Bounds on the magnetization of the t–J model on a chain with hexagons and six sites per cell at n = 1/3

Spin-½ electrons move on an infinite one-dimensional lattice with sites A, B, C, D, E and F in each cell, and the operators c are projected so that no site is doubly occupied. Each cell's bonds, with the far end's cell offset in brackets, are of four types:
  α: A–B, C–F
  β: A–E, D–F, D–A(1), E–F(1)
  γ: B–C
  δ: D–E
Coordination numbers are 3 for A, D, E and F, and 2 for B and C.

  H = Σ_bonds [−t T_ij + J(S_i·S_j − (1/4) n_i n_j)],

with T_ij = Σ_σ (c†_iσ c_jσ + h.c.), n_i = n_i↑ + n_i↓ and S_i the spin at i. Here t = 1 and J = 1.5. There are n = 1/3 electrons per site, or 2 per cell. Let m be twice the total Sᶻ per site, and e(m) the lowest energy per site at that m. How large can m be in a ground state, with and without a field term −b m?

Bounds are rounded outwards (lower ones down, upper ones up), the lines' intercepts down and trial values Φ up. Percentages come from the printed numbers, and the percentage of saturation is rounded up.

Lower bounds come from Anderson's argument. In a symmetry-averaged state equivalent terms have equal means, so one cell of H − μ Σ n_i − 2bSᶻ has the same mean as any cluster operator h with the same total coefficient for each type of term. That mean is at least the lowest level of h over all particle numbers. The equivalent sites are A ~ F, B ~ C and D ~ E. The coefficients are optimized on the sites A0 B0 C0 D0 E0, and then on A0 D0 E0 A1 B1 C1 D1 E1 F1, in 4 s a point. Sites are named by position, so B1 is site B of cell 1. Upper bounds are from matrix-product states of bond dimension up to 56. The gap between the two is given relative to the energy 0.666 that the lowest trial state gains over uncorrelated sites, filled at random. These have energy −0.056.

At m = 1/9, with sites numbered from 1 as listed, the coefficients on five sites, at μ = −2.06 and b = 0.24, round to
  h = −2 T_12 − 4 T_15 − T_23 − T_45 + 3 S_1·S_2 + 6 S_1·S_5 + 1.5 S_2·S_3 + 1.5 S_4·S_5 − 0.75 n_1 n_2 − 1.5 n_1 n_5 − 0.375 n_2 n_3 − 0.375 n_4 n_5 + 4.12 n_1 + 3.46 n_2 + 0.66 n_3 + 0.51 n_4 + 3.61 n_5 − 0.96 Sᶻ_1 − 0.35 Sᶻ_2 − 0.61 Sᶻ_3 − 0.72 Sᶻ_4 − 0.24 Sᶻ_5.
With 0, 1, 2, … electrons the lowest levels are about 0.00, −1.288, −1.287, −1.21, 0.06, 2.86. The proved minimum gives e ≥ [−1.2881 − 2.06 × 2 + 0.24 × 2/3]/6 ≥ −0.875. A separate certificate, not shown, has less rounded coefficients, and its own minimum over all particle numbers gives −0.874.

At m = 2/9, the coefficients on five sites, at μ = −1.92 and b = 0.31, round to
  h = −2 T_12 − 4 T_15 − T_23 − T_45 + 3 S_1·S_2 + 6 S_1·S_5 + 1.5 S_2·S_3 + 1.5 S_4·S_5 − 0.75 n_1 n_2 − 1.5 n_1 n_5 − 0.375 n_2 n_3 − 0.375 n_4 n_5 + 3.84 n_1 + 3.08 n_2 + 0.76 n_3 + 0.5 n_4 + 3.34 n_5 − 1.24 Sᶻ_1 − 0.8 Sᶻ_2 − 0.44 Sᶻ_3 − 0.87 Sᶻ_4 − 0.37 Sᶻ_5.
The levels are about 0.00, −1.631, −1.637, −1.53, −0.49, 2.02. The proved minimum gives e ≥ [−1.6371 − 1.92 × 2 + 0.31 × 4/3]/6 ≥ −0.844.

The table's other lower bounds, including all those on 9 sites, come from separate certificates that are not shown. Unless stated otherwise, what follows uses the better lower bound in each row. Full polarization is m = 1/3. Each certificate holds at every m, as a line of slope b below e(m).
m | lower bound, 5 sites | lower bound, 9 sites | upper bound | gap | the better bound's line
0 | −0.880 | −0.765 | −0.722 | 6.5% | −0.765
1/9 | −0.874 | −0.757 | −0.713 | 6.6% | −0.779 + 0.191m
1/6 | −0.860 | −0.737 | −0.697 | 6.0% | −0.811 + 0.439m
2/9 | −0.844 | −0.711 | −0.668 | 6.5% | −0.823 + 0.501m
1/3 | −0.806 | −0.652 | −0.597 | 8.3% | –
At full polarization any large enough b will do, so no line is listed.

Without a field, no line may lie above a trial energy at the ground state's m. Here the state with m = 0 reaches −0.722, so m ≤ (−0.722 + 0.823)/0.501 ≤ 0.21. That is 63% of saturation at most. By convexity and spin reversal e(0) is the minimum, so full polarization costs at least −0.652 + 0.722 = 0.07 and at most −0.597 + 0.765 = 0.168 per site. To beat the state with m = 1/9, saturation needs b ≥ (−0.652 + 0.713)/(2/9) ≥ 0.274.

In a field, m minimizes e − bm. A line a + sm and a trial value Φ of e − bm then require a + (s − b)m ≤ Φ.
  At b = 0.1 the state with m = 1/9 reaches −0.724, so m ≤ (−0.724 + 0.823)/(0.501 − 0.1) ≤ 0.25.
  At b = 0.2 the state with m = 1/9 reaches −0.735, so m ≤ (−0.735 + 0.823)/(0.501 − 0.2) ≤ 0.30.
  At b = 0.3 or 0.4 the table's lines give no useful limit on m.

Convexity also brackets the field that holds a given m between chords (lower limits under 0.01 are left out):
  m = 1/9: b ≤ (−0.597 + 0.757)/(2/9) ≤ 0.72
  m = 1/6: b ≤ (−0.597 + 0.737)/(1/6) ≤ 0.84
  m = 2/9: b ≥ (−0.711 + 0.722)/(2/9) ≥ 0.04 and b ≤ (−0.597 + 0.711)/(1/9) ≤ 1.03